Weighted clusters for the spin-1/2 Heisenberg model on the stacked J₁–J₂ honeycomb lattice, J = (1, 1, 1)

Spins 1/2 sit on the infinite stacked J₁–J₂ honeycomb lattice (identical layers directly above each other). Its 3D cell has two sites (A1, A2), and A2(−1,0,0) is A2 shifted by (−1,0,0) cells. Each cell's eleven bonds form three symmetry classes:
class 1, J₁ = 1: A1–A2, A1–A2(−1,0,0), A1–A2(0,−1,0) (in a layer, making sheets)
class 2, J₂ = 1: A1–A1(1,0,0), A1–A1(0,1,0), A1–A1(1,−1,0), A2–A2(1,0,0), A2–A2(0,1,0), A2–A2(1,−1,0) (in a layer, making sheets)
class 3, J₃ = 1: A1–A1(0,0,1), A2–A2(0,0,1) (between layers, making chains)
H = Σ J Sᵢ·Sⱼ counts each bond once, with ħ = 1. Bound the ground-state energy per site, e.

Bounds are rounded outwards (lower ones down, upper ones up). Gaps and percentages come from the printed numbers.

Let c₁, c₂, c₃ be the means of ⟨S·S⟩ over each class. Then e = 1.5 c₁ + 3c₂ + c₃. Adding angular momenta shows 3c₁ + 6c₂ + 2c₃ ≥ −13/4 on an eleven-arm star. Multiplying by 0.5 gives e ≥ −1.6250.

Any state bounds e from above. These repeat a unit along the given cell vectors, perhaps with commuting or disjoint gates on top, so that interval arithmetic can evaluate them on the infinite lattice.
optimized unit | repeated by | e ≤
four unentangled spins | (1,0,0) (0,1,1) (0,1,−1) | −0.625 + 10⁻⁶
four spins with 22 commuting gates exp(−iθSᶻSᶻ), one a bond, in local axes | (1,0,0) (0,1,1) (0,1,−1) | −0.7969
one 16-site cluster | (2,−2,0) (1,1,0) (0,0,2) | −0.7322
one 16-site cluster joined by four 4-site gates | (2,−2,0) (1,1,0) (0,0,2) | −0.7736

For Anderson's cluster bound, spread one cell's total couplings, 3 for c₁, 6 for c₂ and 2 for c₃, over the matching terms in a cluster, to make an operator W. Averaged over its symmetry copies, ⟨W⟩ = 2e in the ground state, so e ≥ λ/2 for its lowest eigenvalue λ. The weights can be tuned, and other terms added with weights that cancel over equivalent places, since neither changes that average. These are six of 47 clusters tried with tuned weights, each the best trade-off of bound and simplicity in its size range, except V, picked as a weaker contrast:
I, a square with two of its 30 neighbours: A1, A1(1,0,0), A1(1,0,1), A1(0,0,1), A2, A1(0,1,0)
II, a square with three of its 28 neighbours: A1, A2, A2(0,0,1), A1(0,0,1), A1(0,0,−1), A1(1,0,0), A1(0,1,0)
III, a triangle with eight of its 20 neighbours: A1, A2, A1(1,0,0), A1(0,1,0), A1(1,−1,0), A2(0,−1,0), A2(1,−1,0), A2(1,0,0), A2(−1,0,0), A2(0,0,1), A2(0,0,−1)
IV, a class-2 bond with eleven of its 17 neighbours: A1, A1(1,0,0), A2, A1(0,1,0), A1(1,−1,0), A2(0,−1,0), A2(1,−1,0), A1(0,−1,0), A1(2,−1,0), A1(0,0,1), A1(0,0,−1), A1(1,0,1), A1(1,0,−1)
V, a tetrahedron with five of its 23 neighbours and four further sites: A1, A2, A1(1,0,0), A1(0,1,0), A2(0,0,1), A2(0,0,−1), A2(0,0,2), A2(0,0,−2), A2(0,0,3), A2(0,0,−3), A1(1,1,0), A1(1,−1,0), A1(−1,1,0)
VI, a class-2 triangle with twelve of its 21 neighbours: A1, A1(1,0,0), A1(1,−1,0), A2, A2(0,−1,0), A2(1,−1,0), A1(0,1,0), A1(0,−1,0), A1(2,−1,0), A1(0,0,1), A1(0,0,−1), A1(1,0,1), A1(1,0,−1), A1(1,−1,1), A1(1,−1,−1)

The table has certified lower bounds on e, with the number of free weights in brackets. The gap is from a row's best bound to the best trial state's energy, relative to that energy's magnitude, 0.7969.
cluster | sites | bonds by class | equal weights | tuned weights | added pair terms | added four-site terms | gap | seconds
I | 6 | 3+4+2 | −1.6645 | −1.3589 (3) | −1.3589 (4) | −1.3587 (10) | 70% | <0.1
II | 7 | 4+3+3 | −1.5229 | −1.2620 (5) | −1.2605 (9) | −1.2568 (24) | 58% | 0.1
III | 11 | 9+12+2 | −1.3659 | −1.0752 (10) | −1.0602 (17) | −1.0288 (161) | 29% | 11
IV | 13 | 9+14+4 | −1.3073 | −1.0518 (11) | −1.0431 (20) | not run | 31% | 3
V | 13 | 3+9+6 | −1.5955 | −1.2766 (3) | −1.2619 (7) | −1.2586 (25) | 58% | 3
VI | 15 | 9+18+6 | −1.1609 | −1.0344 (4) | −1.0343 (5) | not run | 30% | 14
On III, tuned weights close 51% of the gap from −1.3659, added pair terms 2.6% and added four-site terms 5.5%. The 11 sites of III beat the 13 of V by 0.2298.

Number the sites of VI from 1 to 15. Each row's terms share its weight evenly.
for | terms | equal weight | mean in a ground state of that W | tuned weight
c₁ | 1–4, 1–5, 2–4, 2–6, 3–5, 3–6 | 2 | 0.003 | 2.46
c₁ | 4–7, 5–8, 6–9 | 1 | −0.612 | 0.54
c₂ | 1–2, 1–3, 2–3 | 1 | −0.172 | 2.65
c₂ | 1–7, 1–8, 2–7, 2–9, 3–8, 3–9 | 2 | −0.046 | 2.96
c₂ | 4–5, 4–6, 5–6 | 1 | −0.182 | 0.22
c₂ | 10–12, 10–14, 11–13, 11–15, 12–14, 13–15 | 2 | −0.216 | 0.17
c₃ | 1–10, 1–11, 2–12, 2–13, 3–14, 3–15 | 2 | −0.419 | 2
Equal weights let c₁ be −0.612 on 4–7 but 0.003 on the equivalent 1–4. Tuning gives these two terms the weights 0.18 and 0.41, and both means become −0.135 in a mixture of the tuned W's lowest states. For total Sᶻ = 1/2, 3/2, 5/2, 7/2, 9/2, W's lowest levels are −2.0688, −2.0688, −2.0469, −1.9832, −1.9372, and no other sector goes below the least of them. With these rounded weights, interval Cholesky factorization proves W ≥ −2.0688, so e ≥ −1.0344.

The best lower bound is the table's entry for III with added four-site terms, whose certificate isn't printed. So −1.0288 ≤ e ≤ −0.7969, which is 0.1719 to 0.4038 below the unentangled state's −0.625. Diagonalizing 18 sites with periods (2,−1,−1) (1,0,2) (1,−2,1) gives an uncertified −0.6366, which the upper bound rules out for the infinite lattice.
uncertified mean | optimum of cluster III | best trial state | difference × coefficient in e
c₁ | −0.0809 | −0.1056 | −0.0371
c₂ | −0.1834 | −0.1124 | 0.2130
c₃ | −0.3573 | −0.3013 | 0.0560
The last column adds up to 0.2319, which is cluster III's gap.

Retuning cluster IV, without added terms, at other values of J₂ gives these bounds, beside its uncertified means:
J₂ | e ≥ | c₁ | c₂ | c₃
0.25 | −0.7966 | −0.27 | 0.02 | −0.40
0.5 | −0.8405 | −0.19 | −0.10 | −0.40
0.75 | −0.9343 | −0.16 | −0.14 | −0.38
1.25 | −1.1890 | −0.10 | −0.19 | −0.31
1.5 | −1.3390 | −0.08 | −0.21 | −0.29
2 | −1.6614 | −0.06 | −0.22 | −0.24
Used as a trial state at another J₂, the original ground state has energy e + (3c₂)(J₂ − 1), which can't be below that row's bound. Since e ≤ −0.7969, J₂ = 2 gives c₂ ≥ (−1.6614 + 0.7969)/3 ≥ −0.289 and J₂ = 0.25 gives c₂ ≤ (−0.7966 + 0.7969)/(−2.25) ≤ 0.000.